¹⁴⁶Gd in the g7/2–d5/2–d3/2–h11/2–s1/2 shell model with a Gaussian force

¹⁴⁶Gd is modelled as 14 protons outside an inert ¹³²Sn core, in the finite basis of the orbits 0g7/2, 1d5/2, 1d3/2, 0h11/2 and 2s1/2 at ε = 0, 1, 2.4, 2.8 and 3 MeV. They interact only through the force v exp(−r₁₂²/(0.8 b)²), for oscillator orbitals of length b, with v = −32 MeV in spin singlets and −8 MeV in triplets. Bound the ground-state energy E, the lowest of 2.5×10⁷ levels.

Bounds are rounded outwards (lower ones down, upper ones up). Gaps come from the printed numbers, and each set of other percentages is rounded to sum to 100%, counting any unlisted rest.

Some diagonal elements of the interaction V, in MeV:
g7/2–g7/2, J = 0, 2, 4, 6: −1.23, −0.50, −0.26, −0.16
g7/2–d5/2, J = 1…6: −0.21, −0.19, −0.11, −0.19, −0.10, −0.53
g7/2–d3/2, J = 2…5: −0.60, −0.15, −0.21, −0.12
d5/2–d5/2, J = 0, 2, 4: −1.12, −0.42, −0.24
d5/2–d3/2, J = 1…4: −0.17, −0.28, −0.08, −0.71
d3/2–d3/2, J = 0, 2: −0.80, −0.26
Between J = 0 pairs in g7/2, d5/2, d3/2, h11/2, s1/2, V ≈ [−1.23, −0.40, −0.38, −0.85, −0.19; −0.40, −1.12, −0.78, −0.54, −0.40; −0.38, −0.78, −0.80, −0.39, −0.33; −0.85, −0.54, −0.39, −1.29, −0.24; −0.19, −0.40, −0.33, −0.24, −1.03].

Average over all determinants of (g7/2)⁸ (d5/2)⁶. Pair counts times means of the unrounded V are 28·(−0.2920) for g7/2–g7/2, 48·(−0.2505) for g7/2–d5/2 and 15·(−0.3598) for d5/2–d5/2. With Σε = 6, this centroid gives E ≤ −19.59.

H is the sum over 91 pairs of V + (ε₁ + ε₂)/13, whose lowest eigenvalues are at least −2.736 (J = 0⁺), −1.447 (J = 2⁺), −0.965 (J = 0⁺), −0.885 (J = 4⁺) and −0.658 (J = 9⁻). So E ≥ 91·(−2.736) ≥ −248.98. By Yang's bound one pair state holds at most 14·20/(2·32) = 35/8 pairs, so filling the multiplets gives E ≥ (35/8)·(−2.736) + (175/8)·(−1.447) + (35/8)·(−0.965) + (315/8)·(−0.885) + 21·(−0.658) ≥ −96.51.

Minimizing ⟨H⟩ over two-body density matrices that obey necessary conditions gives a lower bound. Coupled to good angular momentum, the matrix has 160 entries. D, Q and G require ⟨O†O⟩ ≥ 0 for O = aa, a†a† and a†a, and T1 and T2 require ⟨O†O + OO†⟩ ≥ 0 for a†a†a† and a†a†a, in blocks labelled by the rank and parity of O. Where a row's optimum clearly violates a block not yet imposed, one is named.
conditions | blocks, largest size | E ≥ | gap | violated eigenvalue | time
D | 17, 9 | −248.96 | 20198% | G(1⁺): −6.9 | 50 ms
DQ | 34, 9 | −248.40 | 20149% | G(1⁺): −6.0 | 0.1 s
DG | 37, 14 | −21.56 | 74% | Q(2⁺): −0.049 | 0.2 s
DQG | 54, 14 | −21.51 | 70% | T2(3/2⁺): −0.068 | 0.2 s
+T1 | 81, 37 | −21.43 | 63% | T2(3/2⁺): −0.033 | 1 s
+T2 | 112, 118 | −21.06 | 30% | – | 18 s
From above, Hartree–Fock (0.1 s) gives −19.59 and seniority 0 (105 states, 0.1 s) gives −20.72. So −21.06 ≤ E ≤ −20.72 MeV, with the lower bound from the +T2 row, whose own certificate isn't printed. Gaps to that upper bound are shares of 1.13 MeV, the trial state's gain below the centroid, and include that state's own error.

In the trial state, the DQG certificate's squares make up its gap of 0.79 MeV (G 73%, D 16%, Q 11%). Of its 20 G blocks, these matter most. Listed, from unrounded values, are the lowest eigenvalue at the DQ optimum, the MeV lost if the block is dropped, its squares' value in the trial state, and the main transitions in its leading square.
block | eigenvalue | loss | value | transitions
(1⁺) | −6.00 | 11 | 0.02 | 36% h11/2→h11/2, 28% d5/2→d5/2, 18% d3/2→d5/2
(2⁻) | −4.89 | 1.0 | 0.09 | 97% h11/2→g7/2
(3⁺) | −6.00 | 0.96 | 0.02 | 47% h11/2→h11/2, 22% d5/2→d5/2, 14% s1/2→d5/2
(3⁻) | −4.89 | 0.63 | 0.14 | 64% h11/2→g7/2, 31% h11/2→d5/2, 4% d5/2→h11/2
(2⁺) | −6.00 | 0.33 | 0.16 | 44% d3/2→d5/2, 23% s1/2→d5/2, 9% d5/2→g7/2
(4⁻) | −4.89 | 0.32 | 0.07 | 50% h11/2→d3/2, 32% h11/2→g7/2, 10% d3/2→h11/2
(5⁻) | −4.89 | 0.11 | 0.04 | 56% h11/2→g7/2, 20% h11/2→d3/2, 7% d3/2→h11/2
(5⁺) | −6.00 | 0.095 | <0.001 | 85% h11/2→h11/2, 13% d5/2→d5/2

The orbits' occupations (uncertified), and the number of pairs in the fullest J = 0 state, with I the total spin:
optimum | g7/2 | d5/2 | d3/2 | h11/2 | s1/2 | pairs | ⟨I²⟩
DQ | 4.00 | 3.00 | 2.00 | 4.00 | 1.00 | 91.00 | −2886.0
DQG | 7.46 | 5.18 | 0.50 | 0.70 | 0.16 | 1.63 | 0.0
+T1 | 7.51 | 5.13 | 0.52 | 0.70 | 0.14 | 1.77 | 0.1
+T2 | 7.66 | 5.21 | 0.51 | 0.51 | 0.10 | 1.69 | 1.3
Hartree–Fock | 8.00 | 6.00 | 0 | 0 | 0 | 1.00 | 0
seniority 0 | 7.65 | 5.16 | 0.56 | 0.53 | 0.10 | 1.85 | 0

With ⟨H⟩ ≤ −20.72 added, the last rung proves that the lowest state has, on average, 6.92 to 7.97 nucleons in g7/2, 4.20 to 5.86 in d5/2, 0.05 to 1.33 in d3/2, 0.06 to 1.45 in h11/2 and 0.00 to 0.53 in s1/2. So d5/2 holds at least 0.14 fewer than the 6 of simple filling.